Two strictly correlated electrons in a dot of 7 squares

In the continuous plane, the density ρ is constant on unit squares, listed with their lowest corners: A (0,0) 0.15, B (1,0) 0.4, C (2,0) 0.15, D (1,1) 0.65, E (2,1) 0.3, F (0,2) 0.1, G (1,2) 0.25. Pairs at distance d repel with w = 1/d. V is the least mean repulsion of any plan, a joint distribution of the 2 positions with density ρ.

Bounds on V are rounded outwards (lower ones down, upper ones up). Gaps come from the printed numbers.

With ∫rρ = (3.2, 2.65) and ∫r²ρ ≈ 10.633, the mean d² of a pair is at most about 2(10.633 − 17.263/2) = 4.003, which would need a fixed centre of mass. As w is falling and convex in d², V ≥ 0.499.

A plan on cell centres becomes a continuous one, with the same distances, when all particles slide together across their cells. This one gives V ≤ 0.729:
probability | cells | d² | repulsion, rounded
0.15 | AD | 2 | 0.707
0.05 | BD | 1 | 1.000
0.1 | BE | 2 | 0.707
0.25 | BG | 4 | 0.500
0.15 | CD | 2 | 0.707
0.2 | DE | 1 | 1.000
0.1 | DF | 2 | 0.707

For a lower bound, take any plan and round each coordinate up or down at random, independently and without bias, to a mesh of spacing h. That adds a variance of h²/6 on average, so if w″ ≤ κ the repulsion rises by at most κh²/6 for each pair and axis, or κh²/3 in all. Lowering 1/d to (3c² − d²)/(2c³) for d < c makes κ = 2/c³. Whatever the plan, each cell's weight goes equally to its corners, giving node occupations m. So for any potential u on the nodes, the rounded plan costs at least the mesh bound, Σmu + min(repulsion − Σu), minimized over all their configurations. For h = 1 and c = 1.9, with an optimal u rounded:
y = 0, x = 0, 1, 2, 3: m = 0.0375, 0.1375, 0.1375, 0.0375; u = 0.073, 0.167, 0.219, 0.126
y = 1, x = 0, 1, 2, 3: m = 0.0375, 0.3, 0.375, 0.1125; u = 0.146, 0.363, 0.416, 0.199
y = 2, x = 0, 1, 2, 3: m = 0.025, 0.25, 0.3, 0.075; u = 0.094, 0.29, 0.343, 0.146
y = 3, x = 0, 1, 2: m = 0.025, 0.0875, 0.0625; u = 0, 0.094, 0.146
Rounded down, Σmu is 0.5593 and the minimum is −0.0628, with particles at (1, 0) and (2, 2).

Finer meshes, with upper bounds from sliding plans across cells of side h (the best of which stands for V in gap/V), give
h | nodes | c | mesh bound | κh²/3, rounded up | V ≥ | V ≤ | gap/V | time
1 | 15 | 1.9 | 0.496 | 0.098 | 0.398 | 0.729 | 58% | 0.02 s
1/2 | 43 | 1.7 | 0.544 | 0.034 | 0.510 | 0.591 | 14% | 0.02 s
1/3 | 85 | 1.7 | 0.550 | 0.016 | 0.534 | 0.577 | 7.6% | 0.03 s
1/4 | 141 | 1.7 | 0.5531 | 0.0085 | 0.5446 | 0.5727 | 4.9% | 0.06 s
1/6 | 295 | 1.7 | 0.5546 | 0.0038 | 0.5508 | 0.5689 | 3.2% | 0.2 s
1/8 | 505 | 1.6 | 0.5605 | 0.0026 | 0.5579 | 0.5677 | 1.7% | 0.6 s

Averages over the finest plan (uncertified):
one electron in | its partner's position | distance
A, around (0.5, 0.5) | (2.0, 1.5) | 1.9
B, around (1.5, 0.5) | (1.7, 2.1) | 1.7
C, around (2.5, 0.5) | (1.3, 1.7) | 1.7
D, around (1.5, 1.5) | (1.7, 1.0) | 1.8
E, around (2.5, 1.5) | (1.0, 1.1) | 1.7
F, around (0.5, 2.5) | (1.9, 1.2) | 2.0
G, around (1.5, 2.5) | (1.6, 0.8) | 1.8